Bose–Hubbard model on the square lattice at fixed chemical potential: moment bootstrap

Each site of the infinite square lattice holds any number of bosons, n = b†b. A site has 4 neighbours.
H = −Σ_⟨ij⟩ (b_i†b_j + h.c.) + 3 Σ n_i(n_i − 1) − 2 Σ n_i.
Bound e, the lowest energy per site over all particle numbers.

Bounds and proved ranges are rounded outwards (lower ends down, upper ends up). Gaps come from the rounded bounds.

For a first lower bound, dropping (b_i − b_j)†(b_i − b_j) ≥ 0 from every bond leaves 3n(n − 1) − 6n on each site. For n = 0, 1, 2, … this convex function starts 0, −6, −6, 0, so e ≥ −6.

Trial states give the upper bounds −4.190 from a mean-field product with ⟨n⟩ = 1.28 and |⟨b⟩| = 1.05; −4.238 from a product of clusters of 4 sites.

The bootstrap works with the moments of a large periodic lattice's ground state, which stays a ground state when averaged over the space group, complex conjugation and the global phase. Let 1 be a neighbour of site 0, and average over the choices. Then
e = −2⟨n⟩ + 3⟨b†²b²⟩ − 4⟨b₀†b₁⟩.
Minimizing this under constraints that the ground state obeys gives a lower bound. For any operators O, the matrix ⟨O†O′⟩ is positive (positivity), and ⟨[H, O]⟩ = 0 (stationarity). As no O can lower the energy, the matrix G(O, O′) = ½⟨O†[H, O′] + O′†[H, O]⟩ is positive too (stability). For example,
G(b, b) = 2⟨n⟩ − 6⟨b†²b²⟩ + 4⟨b₀†b₁⟩
G(b†, b†) = −2 + 10⟨n⟩ + 6⟨b†²b²⟩ − 4⟨b₀†b₁⟩
G(n, n) = 4⟨b₀†b₁⟩
G(b², b²) = −2⟨b†²b²⟩ − 12⟨b†³b³⟩ + 8⟨b₀†²b₀b₁⟩
G(b†b², b†b²) = −4⟨b†²b²⟩ − 16⟨b†³b³⟩ − 6⟨b†⁴b⁴⟩ + 8⟨b₀†²b₀b₁⟩ + 4⟨b₀†³b₀²b₁⟩
G(b†², b†²) = 4 + 80⟨n⟩ + 74⟨b†²b²⟩ + 12⟨b†³b³⟩ − 16⟨b₀†b₁⟩ − 8⟨b₀†²b₀b₁⟩
G(b, b†b²) = −4⟨b†²b²⟩ − 6⟨b†³b³⟩ + 4⟨b₀†²b₀b₁⟩

The first rung is positivity for the operators 1, b₀², b₀³, and b, b† and n on site 0 and its 4 neighbours. Later rungs add stationarity and stability, which grow with the moments in use, and these groups of operators with their adjoints (not counting any that the first rung has):
hops (8 operators): b_i†b_j, n_j on bonds at site 0
far (40 operators): b within three steps
two-step (28 operators): b_i†b_k for two-step paths that contain site 0
cubics (42 operators): b_i, n_i b_i, n_i b_j, b_i†b_j² on the hops' bonds
pairs (17 operators): b_i², b_i b_j there
quartics (25 operators): b_i†²b_i², b_i†²b_i b_j, n_i n_j there
integers: ⟨O†(n₀ − m)(n₀ − m − 1)O′⟩ is positive, for m = 0…3 and O of degree 2 or less
Each dual certificate is checked in interval arithmetic. Its residual is controlled by a priori bounds ⟨b†ᵏbᵏ⟩ ≤ 2.0, 2.0, 1.9, 2.3, … for k = 1, 2, …, which follow from G(bᵏ, bᵏ) ≥ 0.

Each row keeps the earlier constraints. Where there was a choice, the first column shows the gap that each candidate would leave, and the best was taken. Gaps to −4.238 are relative to the size of the best trial state's hopping energy, which is 4.42.
gap if added | added | moments | largest matrix | e ≥ | gap | seconds (other candidates excluded)
– | first rung | 9 | 6 | −6.751 | 57% | 0.03
– | stationarity and stability | 14 | 6 | −6.751 | 57% | 0.02
hops 13%, far 57%, two-step 29%, cubics 17%, pairs 57%, quartics 43%, integers 40% | hops | 51 | 14 | −4.817 | 13% | 0.03
far 13%, two-step 9.7%, cubics 8.7%, pairs 10%, quartics 7.9%, integers 13% | quartics | 124 | 39 | −4.585 | 7.9% | 0.1
far 7.8%, two-step 5.3%, cubics 7.1%, pairs 7.9%, integers 7.5% | two-step | 254 | 67 | −4.474 | 5.3% | 0.3
far 5.0%, cubics 4.8%, pairs 5.2%, integers 5.3% | cubics | 377 | 67 | −4.451 | 4.8% | 0.6
far 3.7%, pairs 4.8%, integers 4.8% | far | 580 | 67 | −4.401 | 3.7% | 2
pairs 3.7%, integers 3.7% | integers | 592 | 67 | −4.401 | 3.7% | 2
– | pairs | 592 | 67 | −4.401 | 3.7% | 2
The last rung has 66 stationarity equations. Its gap is 7.3% without stability, 5.2% without quartics, 5.0% without cubics, 4.8% without two-step, 4.8% without hops, 4.8% without far, 3.8% without stationarity and still 3.7% without integers or without pairs.

Some optimal moments of the first and last rungs follow. They are uncertified, and quantities at an optimum use their unrounded values. Extremizing a moment on the last rung, with the energy held below the best trial state's, proves a range for it. A dash marks a first-rung moment that isn't in e.
moment | first rung | last rung | proved range
⟨n⟩ | 1.50 | 1.30 | 1.19 to 1.39
⟨b†²b²⟩ | 0.75 | 0.90 | 0.70 to 1.07
⟨b₀†b₁⟩ | 1.50 | 1.13 | 0.98 to 1.20
⟨n₀n₁⟩ | – | 1.61 | 1.36 to 1.83
⟨b†³b³⟩ | – | 0.30 | 0.18 to 0.38
At the last optimum, G(b, b†b²)² ≤ G(b, b) G(b†b², b†b²) reads 1.06² ≤ 1.69 × 2.00. The density is strictly between 1 and 2, which excludes a Mott insulator of integer filling. In all, −4.401 ≤ e ≤ −4.238. Fitted to the last rung's moments, the operator A ≈ b₀ + 0.71n₀b₀ − 0.39 Σ_j b_j + 0.038n₀ Σ_j b_j − 0.082 Σ_j n_j b_j has ⟨A†A⟩ = 0.0028 before rounding, against 1.3 for its first term alone, so its square is a nearly tight constraint.

With stationarity, stability, hops, quartics and two-step added, at other chemical potentials:
coefficient of Σ n | e ≥ | trial state's e | ⟨n⟩
1 | −1.37 | −1.18 | 0.50 to 0.90
−1/2 | −2.72 | −2.50 | 0.75 to 1.18
−7/2 | −6.64 | −6.36 | 1.29 to 1.71
−5 | −9.19 | −8.89 | 1.56 to 1.97